Quantum bond vibrations in a C₁₄H₁₀²⁺ skeleton with one five-membered ring and two six-membered rings

In a Su–Schrieffer–Heeger model without Coulomb terms, 12 π electrons in all, each of spin ½, move on 14 carbon atoms, bonded along 1–2–3–4–5–6–7–8–3, 4–14–13–12–5, 6–9–10–11–12. The one-electron matrix h has −t on each of the 16 bonds, and each t is the coordinate of its own untruncated oscillator, with the potential (t − 1)²/κ and the quantum ω. In units of an unstrained bond's hopping, κ = 1 and ω = 0.1. Enclose the ground energy E, counted from the free oscillators' zero-point energy.

Bounds are rounded outwards (lower ones down, upper ones up), and both terms of a bond's energy are rounded so as to lower it. The tables' gaps come from the printed numbers.

At t = 1, det(x + h) = x¹⁴ − 16x¹² + 97x¹⁰ − 2x⁹ − 286x⁸ + 16x⁷ + 435x⁶ − 46x⁵ − 330x⁴ + 52x³ + 107x² − 18x − 9. The occupied Hückel levels are −2.503, −1.865, −1.688, −1.271, −0.856, −0.770, which give −17.906. A Lewis structure that doubles 1–2, 3–8, 4–5, 6–7, 9–10, 11–12, at t = 2, gives E ≤ −6·3 = −18.

At any geometry the electrons' energy is at least −tr|X| − 2μ, with X = h − μ, and tr|X| ≤ tr(A + XA⁻¹X)/2 for every matrix A > 0. That is quadratic in the t's, so H lies above a set of softened harmonic oscillators. For μ = 0 and a diagonal A, each atom adds −A/2. A bond gains −ct², with c the mean of 1/A on its two atoms, and its ground energy is −c/(1 − κc) + (ω/2)(√(1 − κc) − 1).
A = 2.5, as in McClelland's bound, gives E ≥ −14·1.25 − 16(0.6667 + 0.0113) = −28.348. Better, take A = 1.9 on the one atom with one bond, 2.4 on the eight atoms with two bonds and 2.8 on the five atoms with three bonds:
one bond of type 1–2: c = 215/456, 1 − κc = 241/456, energy −0.8922 − 0.0137
four bonds of type 2–2: c = 5/12, 1 − κc = 7/12, energy −0.7143 − 0.0119
seven bonds of type 2–3: c = 65/168, 1 − κc = 103/168, energy −0.6311 − 0.0109
four bonds of type 3–3: c = 5/14, 1 − κc = 9/14, energy −0.5556 − 0.01
So E ≥ −(1·1.9 + 8·2.4 + 5·2.8)/2 − 1·0.9059 − 4·0.7262 − 7·0.642 − 4·0.5656 = −28.1171.

From above, relaxing the bonds to t = 1 + κp, with p the bond order, moves the levels to −3.80, −2.97, −2.58, −2.13, −1.50, −1.40, at an elastic cost of 5.460. From the unrounded levels, that determinant gives E ≤ −23.271, and mixing in states with one phonon and one electron–hole pair gives E ≤ −23.354 (30 ms). The unrounded levels' HOMO–LUMO gap goes from 0.185 to 0.747. The tables give upper minus lower bound relative to the upper bound's gain over Hückel, here 5.448. The choice A = |X|, with μ at the Fermi level, makes the inequality exact at one geometry. At the relaxed one its diagonal is 1.80, 2.28, 2.40, 2.41, 2.25, 2.51, 2.13, 2.20, 2.11, 2.25, 2.12, 2.47, 1.88, 1.97. The first two rows are worked above, and the last bound is a separate certificate with a full matrix A.
A | E ≥ | gap
a number | −28.348 | 92%
by number of bonds | −28.1171 | 87%
|X| with every t ≈ 1.56 | no bound: the oscillators are unstable | undefined
|X| at the relaxed geometry | no bound: the oscillators are unstable | undefined
optimized (0.2 s) | −23.822 | 8.6%

The optimized A leaves frequencies of 0.07, 0.24, 0.30, 0.33, 0.37, 0.45, 0.49, 0.53, 0.54, 0.57, 0.60, 0.63, 0.68, 0.71, 0.73, 0.75 times ω. Against the determinant it loses 0.551, 27% of that in the potential's minimum and 73% in zero-point energy, while the phonon admixture gains 0.083. Uncertified:
bonds | Hückel p | relaxed t | mean t in the lower bound
1–2 | 0.73 | 1.87 | 1.82
2–3 | 0.54 | 1.44 | 1.45
3–4 | 0.43 | 1.45 | 1.45
3–8 | 0.53 | 1.56 | 1.54
4–5 | 0.35 | 1.28 | 1.41
4–14 | 0.69 | 1.77 | 1.56
5–6 | 0.64 | 1.70 | 1.57
5–12 | 0.46 | 1.38 | 1.40
6–7 | 0.46 | 1.42 | 1.46
6–9 | 0.48 | 1.47 | 1.51
7–8 | 0.75 | 1.76 | 1.71
9–10 | 0.72 | 1.71 | 1.65
10–11 | 0.60 | 1.63 | 1.62
11–12 | 0.58 | 1.55 | 1.56
12–13 | 0.55 | 1.67 | 1.51
13–14 | 0.41 | 1.25 | 1.51

one change | range of relaxed t | E ≥, relaxed A | E ≥, optimized A | E ≤ | gap
ω = 0.03 | as above | unstable | −23.534 | −23.297 | 4.4%
ω = 0.3 | as above | unstable | −24.554 | −23.490 | 19%
ω = 0.5 | as above | unstable | −25.186 | −23.600 | 28%
ω = 1 | as above | unstable | −26.543 | −23.815 | 46%
κ = 0.1 | 1.03 to 1.08 | −18.522 | −18.516 | −18.446 | 13%
κ = 0.2 | 1.07 to 1.16 | −19.131 | −19.113 | −18.986 | 12%
κ = 0.3 | 1.09 to 1.24 | −19.736 | −19.704 | −19.528 | 11%
κ = 1.2 | 1.28 to 2.06 | unstable | −25.013 | −24.457 | 8.5%
κ = 1.5 | 1.32 to 2.34 | unstable | −26.815 | −26.119 | 8.5%